Two qubits, and one mode with transverse coupling

With Pauli matrices X, Y, Z and an untruncated oscillator a, in units of a's quantum,
H = Z₁ + Z₂ + a†a + 0.8(X₁ − X₂)(a + a†).
Bound the ground energy E from below, by sums of squares and by constraints on the ground state's moments.

Bounds are rounded outwards (lower ones down, upper ones up). Gaps and percentages come from the printed numbers, unless stated otherwise.

H is real and commutes with Z₁Z₂(−1)^(a†a) and the relabelling (2 → 1, 1 → 2, a → −a). A Ritz state with up to 16 quanta gives E ≤ −3.01575, which is S ≈ 1.02 below the uncoupled level at −2.000. Dropping the square A†A with A = 0.8(X₁ − X₂) + a leaves −1.28 + Z₁ + Z₂ + 1.28X₁X₂, so E ≥ −3.6546, a gap of 0.63 S.

Any other squares A†A may be dropped too, if what remains acts on the qubits alone. Letting A combine a, a† and qubit operators of the same symmetry gives −3.1399, closing 81% of that gap. Further terms in A, the best pair first, with the runners-up in brackets:
X₁X₂a and X₁X₂a†: −3.0357, 97% closed (in their place, the pair with Z₁Z₂a would reach about −3.0850 and that with Y₁Y₂a −3.0934).

Pruned and rounded, such a certificate is H = R + Σ Qᵢⱼvᵢ†vⱼ, with Q positive semidefinite and given by its lower triangle:
v = (X₁ − X₂, i(Y₁ − Y₂), a, a†, X₁X₂a, X₁X₂a†),
Q = [0.644; −0.28, 0.123; 0.4, −0.174, 0.25; 0.4, −0.174, 0.249, 0.25; −0.4, 0.174, −0.249, −0.249, 0.25; 0.4, −0.174, 0.249, 0.249, −0.249, 0.25].
Expanding reproduces H's terms with oscillators, here up to adjoints and relabelling:
X₁a: 0.4 + 0.4 + 0.4 − 0.4 = 0.8
a†a: 0.25 + 0.25 + 0.25 + 0.25 = 1
iY₁a: 0.174 − 0.174 = 0
X₁Z₂a: 0.174 − 0.174 = 0
a²: 0.249 − 0.249 = 0
X₁X₂a²: 0.249 − 0.249 = 0
X₁X₂a†a: −2·0.249 + 2·0.249 = 0
What remains is R = −2.034 + 0.44(Z₁ + Z₂) + 0.79X₁X₂ + 0.246Y₁Y₂, whose lowest eigenvalue gives E ≥ −3.07. This short version closes 92% of the first gap.

Allowing every A that is linear in the oscillator is the same as minimizing ⟨H⟩ over moments of degree 2 with all ⟨A†A⟩ ≥ 0, and gives −3.0318. An eigenstate also has ⟨[H, O]⟩ = 0, which that optimum violates. Of the most violated cases, these four gain most, with shares from unrounded bounds:
[H, X₁Z₂a] = −0.8Z₂ + 0.8iX₁Y₂ − X₁Z₂a + 2iY₁Z₂a + 1.6i(X₁Y₂a² + X₁Y₂a†a) has the mean −0.31. Imposed alone, it closes 30% of what is left.
[H, X₁X₂a²] = 1.6(X₁a − X₂a) − 2X₁X₂a² + 2i(X₁Y₂a² + Y₁X₂a²) has the mean −0.54. Imposed alone, it closes 14% of what is left.
[H, iY₁a] = −0.8Z₁ + 0.8iY₁X₂ + 2X₁a − iY₁a − 1.6(Z₁a² + Z₁a†a) has the mean 0.31. Imposed alone, it closes 9.6% of what is left.
[H, X₁a] = −0.8 + 0.8X₁X₂ − X₁a + 2iY₁a has the mean −0.013. Imposed alone, it closes under 1% of what is left.
A ground state has ⟨O†[H, O]⟩ ≥ 0 as well, since O cannot lower its energy. One case limits the fourth moment:
O = a²: ⟨1.6(X₁a†²a − X₂a†²a) + 2a†²a²⟩ ≤ 0.

In the table O runs over the products whose commutator fits the degree, and ⟨Oᵢ†[H, Oⱼ]⟩ is a positive matrix.
constraints | moments | lower bound | gap/S | time
degree 2: squares | 19 | −3.0318 | 0.016 | 10 ms
and [H, O] | 19 | −3.0198 | 0.0040 | 10 ms
and O†[H, O] | 19 | −3.0179 | 0.0021 | 40 ms
degree 4: squares alone | 44 | −3.0318 | 0.016 | 40 ms
and O†[H, O] for O = a² | 44 | −3.0241 | 0.0082 | 30 ms
and [H, O] | 44 | −3.0171 | 0.0013 | 30 ms
and O†[H, O] | 44 | −3.0170* | 0.0012 | 0.1 s
*Proved, but the solver was too inaccurate to tell whether these constraints give more.
Squares of degree 4 alone gain nothing, as their quartic terms cannot cancel. The solver's residuals are bounded with the ground state's ‖aᵏψ‖ ≤ 1.6ᵏ, which follows from taking those powers for O. Maximizing ⟨H⟩ under the last row's constraints gives E ≤ −3.0074 with no trial state.

With ⟨H⟩ held below the Ritz bound, the sixth row encloses these moments of the equal mixture of ground states:
moment | first row's optimum (uncertified) | proved
⟨Z₁⟩ | −0.471 | [−0.49, −0.46]
⟨X₁a⟩ | −1.251 | [−1.24, −1.19]
⟨a²⟩ | 2.001 | [1.90, 1.98]
⟨a†a⟩ | 1.913 | [1.76, 1.87]